He⁺ in a hard sphere with a field gradient and a rhombic field

In atomic units and without spin, H = ½p² − 2/r − 3(2z² − x² − y²) + 20(x² − y²) in the continuum ball r < 1, with ψ = 0 at its wall. Enclose E, the lowest level with L_z ≡ 1 mod 2, odd parity in y and odd parity in z. Levels are counted within that sector.

Bounds are rounded outwards (lower ones and floors down, upper ones up). Gaps come from the printed numbers.

Split off U = −3(2z² − x² − y²) + 20(x² − y²), which is at least −6 − 20 = −26 in the ball. The rest separates, and local energies bound its first levels:
level | orbital (m) | at least | with U = −26
1 | 3d (1) | 13.31 | −12.69
2 | 5g (1) | 30.58 | 4.58
3 | 5g (3) | 30.58 | 4.58
4 | 4d (1) | 37.25 | 11.25
5 | 7i (1) | 52.55 | 26.55
6 | 7i (3) | 52.55 | 26.55
7 | 7i (5) | 52.55 | 26.55
8 | 6g (1) | 65.00 | 39.00

Try f = r²(1 − r)Y(2, 1), where Y(ℓ, m) are normalized spherical harmonics with Condon–Shortley signs, taken real and going as sin mφ.
  (2z² − x² − y²)Y(2, 1) = r²[(2/7)Y(2, 1) + (2√6/7)Y(4, 1)], and ⟨r²⟩ = 28/55.
  (x² − y²)Y(2, 1) = r²[−(2/7)Y(2, 1) + (√42/21)Y(4, 3) + (√6/21)Y(4, 1)], and ⟨r²⟩ = 28/55.
With ⟨½p²⟩ = 18 and ⟨1/r⟩ = 3/2, E ≤ 18 − 3 − 24/55 − 32/11 ≤ 11.66, and the variance is 130.9. Temple's bound E ≥ ⟨H⟩ − variance/(ρ − ⟨H⟩) needs a floor ρ under level 2 but above ⟨H⟩, and 4.58 is too low.

To raise it, replace U by sU − 26(1 − s), so that every level rises with s. A floor ρ for one level then stays valid at larger s. There, each negative root of (H − ρ)v = μ(H − ρ)²v in a basis gives a floor ρ + 1/μ for one of the levels below (Lehmann). With 168 polynomials, and each s chosen beforehand from their Ritz values:
s | floor used | new floors, from level 1 | seconds, given the matrices
0.4 | 39.00 for level 8 | −3.50, 13.18, 15.36, 20.72, 34.78, 36.65, 37.91 | 0.01
0.45 | 36.65 for level 6 | −2.36, 14.25, 16.68, 21.91, 35.81 | 0.01
1 | 35.81 for level 5 | 10.01, 25.91, 30.92, 35.20 | 0.009
With ρ = 25.91 as the floor for level 2, the single function f gives about 11.655 − 130.9/14.26, so E ≥ 2.4. Four orthogonal functions, each normalized, do better:
function | row of H | row of H² | coefficient
r²(1 − r)Y(2, 1) | 11.655, 6.027, 3.345, 0 | 266.688, 689.509, 178.335, 93.235 | 100
r²(1 − r)(r − 7/10)Y(2, 1) | 6.027, 41.558, 2.075, 2.565 | 689.509, 3364.629, 245.065, 437.237 | −22
r⁴(1 − r)Y(4, 3) | 3.345, 2.075, 36.743, 18.020 | 178.335, 245.065, 2276.109, 4371.921 | −10
r⁴(1 − r)(r − 11/14)Y(4, 3) | 0, 2.565, 18.020, 86.841 | 93.235, 437.237, 4371.921, 16068.559 | 3
That mixture has ⟨H⟩ ≈ 107404.361/10593 ≈ 10.139, ⟨H²⟩ ≈ 1120817.823/10593 ≈ 105.807 and variance 3.01, so 9.94 ≤ E ≤ 10.14.

Lehmann's lower bound is Temple's for the best mixture. Here it and Ritz's upper bound use polynomials in r, x, y and z that vanish at the wall, and Δ ≈ 15.9 is the distance to level 2.
degree | functions | Lehmann from 25.91 | Ritz | gap/Δ | seconds, given the matrices
3 | 1 | 2.4 | 11.7 | 0.58 | 0.003
4 | 2 | 9.85 | 10.49 | 0.040 | 0.003
5 | 5 | 9.90 | 10.13 | 0.014 | 0.003
6 | 8 | 10.008 | 10.029 | 0.0013 | 0.003
7 | 14 | 10.0122 | 10.0220 | 6.2e-4 | 0.003
9 | 30 | 10.01925 | 10.01942 | 1.1e-5 | 0.004
11 | 55 | 10.0193860 | 10.0193877 | 1.1e-7 | 0.006
The first floor, 4.58, is below E itself.

The best function has ⟨2z² − x² − y²⟩ ≈ 0.106 (f has 0.145) and ⟨x² − y²⟩ ≈ −0.172 (f has −0.145), and its largest weights are 0.9782 on Y(2, 1), 0.0209 on Y(4, 3), 6.3e-4 on Y(4, 1), 2.0e-4 on Y(6, 5) and 3.9e-6 on Y(6, 1) (uncertified).

Scaling the applied fields:
factor | steps in s | level 2's floor before | after | lower | upper
0.1 | 1 | 27.98 | 30.14 | 13.0244 | 13.0245
0.3 | 2 | 22.78 | 28.60 | 12.4230 | 12.4231
0.7 | 2 | 12.38 | 27.36 | 11.1049 | 11.1050
1 | 3 | 4.58 | 25.91 | 10.0193 | 10.0194
1.3 | 5 | −3.22 | 24.41 | 8.8530 | 8.8531